Gap of a frustration-free condensate with 4 modes

N bosons with annihilators a, b, c, d have the Hamiltonian H/N, where H = B₁†B₁ + B₂†B₂ + B₃†B₃ + B₄†B₄ and
B₁ = a² − 2ab
B₂ = ab − 2b²
B₃ = ad − 2bd
B₄ = ad − 2c²
Bound the least nonzero level Δ as N → ∞.

All bounds are rounded outwards (lower ones down, upper ones up). The percentage width comes from the printed bounds.

H is a sum of positive terms hᵢⱼ, one for each pair of particles. On monomials in the creation operators it acts by differentiation, and is an integer matrix. It conserves n(c) + 2n(d). Two particles: H = [[2,−2,0], [−4,5,−4], [0,−2,8]] on a²,ab,b²; H = [[2,−2,−4], [−2,4,0], [−2,0,8]] on ad,bd,c²; and H = 0 on any other pair. So a pair term has norm 10.

Upper bounds. A condensate φ on which every B vanishes has zero energy. Move one boson to an eigenvector of the weighted sum of ∇B∇Bᵀ/|φ|². That state is an eigenstate of H/N up to an error of order 1/√N, so each nonzero eigenvalue x is at least Δ. A search for condensates with low x gave these examples. By amplitudes a:b:c:d,
0:0:0:1 has [[2,−2,0,0], [−2,4,0,0], [0,0,0,0], [0,0,0,0]], x²(x² − 6x + 4) = 0, so Δ ≤ 3 − √5 ≤ 0.763933.
2:1:0:0 has [[5,−10,0,0], [−10,20,0,0], [0,0,0,0], [0,0,0,4]]/5, x²(5x − 4)(x − 5) = 0, so Δ ≤ 4/5.
32:16:4:1 has [[1282,−2562,−16,32], [−2562,5124,0,0], [−16,0,256,−512], [32,0,−512,1024]]/1297, x²(1682209x² − 9968742x + 8203524) = 0, so Δ ≤ 0.9875.
2:1:1:1 has [[7,−12,−4,2], [−12,24,0,0], [−4,0,16,−8], [2,0,−8,4]]/7, x²(49x² − 357x + 624) = 0, so Δ ≤ (51 − √105)/14 ≤ 2.911.
2:1:2:4 has [[37,−42,−32,8], [−42,84,0,0], [−32,0,64,−16], [8,0,−16,4]]/25, x²(625x² − 4725x + 8484) = 0, so Δ ≤ 2.936.

Lower bounds. H² sums products of pair terms that coincide (≥ 0), share one particle (T) or are disjoint (R ≥ 0). If T + tR ≥ κH for n particles and some fixed t, averaging over the n-subsets of N particles gives T + tR(n − 3)/(N − 3) ≥ κH(N − 2)/(n − 2). For large N the left side is at most H², so Δ ≥ κ/(n − 2). For n = 3, κ is the least generalized eigenvalue away from the zero mode. On the classes of connected states on which H acts:
a³,a²b,ab²,b³: H = [[6,−4,0,0], [−12,12,−8,0], [0,−8,18,−12], [0,0,−4,24]], T = [[48,−44,24,0], [−132,162,−160,72], [72,−160,282,−348], [0,24,−116,408]], (κ − 5)(2κ − 25)(κ − 20) = 0, κ = 5
a²c,abc,b²c: H = [[2,−2,0], [−4,5,−4], [0,−2,8]], T = [[0,0,0], [0,0,0], [0,0,0]], κ² = 0, κ = 0
a²d,abd,ac²,b²d,bc²: H = [[6,−4,−4,0,0], [−8,11,0,−8,−4], [−4,0,8,0,0], [0,−4,0,16,0], [0,−2,0,0,8]], T = [[40,−42,−16,24,16], [−84,116,24,−140,−36], [−16,12,8,0,0], [24,−70,0,176,8], [16,−18,0,8,0]], 4κ⁴ − 74κ³ + 268κ² + 299κ − 308 = 0, κ = −1.381
acd,bcd,c³: H = [[2,−2,−12], [−2,4,0], [−2,0,24]], T = [[16,0,−192], [0,0,0], [−32,0,384]], κ(κ − 16) = 0, κ = 0
ad²,bd²,c²d: H = [[4,−4,−4], [−4,8,0], [−4,0,8]], T = [[16,−24,−8], [−24,40,8], [−8,8,8]], κ² − 6κ + 4 = 0, κ = 3 − √5
That proves nothing.
For n = 4, t = 1, κ is the least generalized eigenvalue away from the zero mode. On the worst classes of connected states on which H acts:
a³c,a²bc,ab²c,b³c: H = [[6,−4,0,0], [−12,12,−8,0], [0,−8,18,−12], [0,0,−4,24]], T + R = [[48,−44,24,0], [−132,162,−160,72], [72,−160,282,−348], [0,24,−116,408]], (κ − 5)(2κ − 25)(κ − 20) = 0, κ = 5
a³d,a²bd,a²c²,ab²d,abc²,b³d,b²c²: H = [[12,−6,−4,0,0,0,0], [−18,20,0,−12,−4,0,0], [−6,0,10,0,−2,0,0], [0,−12,0,28,0,−18,−4], [0,−4,−4,0,13,0,−4], [0,0,0,−6,0,36,0], [0,0,0,−2,−2,0,16]], T + R = [[192,−152,−48,64,32,0,0], [−456,522,80,−472,−92,192,64], [−72,40,48,0,−32,0,0], [192,−472,0,834,48,−960,−136], [96,−92,−64,48,88,0,−64], [0,64,0,−320,0,1128,16], [0,32,0,−68,−32,24,128]], κ = 1.4415
a²cd,abcd,ac³,b²cd,bc³: H = [[6,−4,−12,0,0], [−8,11,0,−8,−12], [−4,0,24,0,0], [0,−4,0,16,0], [0,−2,0,0,24]], T + R = [[72,−42,−240,24,48], [−84,132,72,−140,−300], [−80,12,408,0,0], [24,−70,0,176,24], [16,−50,0,8,384]], 4κ⁴ − 202κ³ + 3596κ² − 25909κ + 59452 = 0, κ = 4.2678
a²d²,abd²,ac²d,b²d²,bc²d,c⁴: H = [[10,−6,−4,0,0,0], [−12,17,0,−12,−4,0], [−8,0,10,0,−2,−24], [0,−6,0,24,0,0], [0,−4,−2,0,12,0], [0,0,−2,0,0,48]], T + R = [[128,−124,−40,64,32,96], [−248,336,48,−392,−76,0], [−80,48,96,0,−32,−1152], [64,−196,0,496,16,0], [64,−76,−32,32,72,0], [16,0,−96,0,0,1920]], κ = 2.0874
acd²,bcd²,c³d: H = [[4,−4,−12], [−4,8,0], [−4,0,24]], T + R = [[48,−24,−216], [−24,40,24], [−72,8,408]], κ² − 22κ + 84 = 0, κ = 11 − √37
ad³,bd³,c²d²: H = [[6,−6,−4], [−6,12,0], [−6,0,8]], T + R = [[48,−72,−16], [−72,120,16], [−24,24,16]], κ² − 12κ + 16 = 0, κ = 6 − 2√5
So Δ ≥ 0.720.

Lower bounds on Δ as n grows. Knabe's version uses only the n-particle gap ε and the pair term's norm, and the other columns are κ/(n − 2):
n | largest matrix | gap ε of H ≥ | Knabe (ε − 10)/(n − 2) | t = 0 | t = 1 | t = 100 | seconds
3 | 5 | 4.95 | none | fails (≈ −1.4) | fails (≈ −1.4) | fails (≈ −1.4) | 0.02
4 | 7 | 9.36 | none | fails (≈ −0.15) | 0.720 | 0.721 | 0.05
5 | 9 | 10.34 | 0.113 | 0.718 | 0.740 | 0.743 | 0.07
7 | 15 | 12 | 2/5 | 0.750 | 0.7603 | 0.763931 | 0.1
10 | 26 | 14.35 | 0.543 | 0.763931 | 0.763931 | 0.763931 | 0.2
15 | 51 | 18.21 | 0.631 | 0.763931 | 0.763931 | 0.763931 | 0.3
25 | 126 | 25.88 | 0.690 | 0.763931 | 0.763931 | 0.763931 | 1

So 0.763931 ≤ Δ ≤ 0.763933, a width of under 0.001% of the upper bound. A worst state (uncertified) at n = 25, t = 100 has mean composition 2:1:2:95%, against 0:0:0:100% for the best condensate above.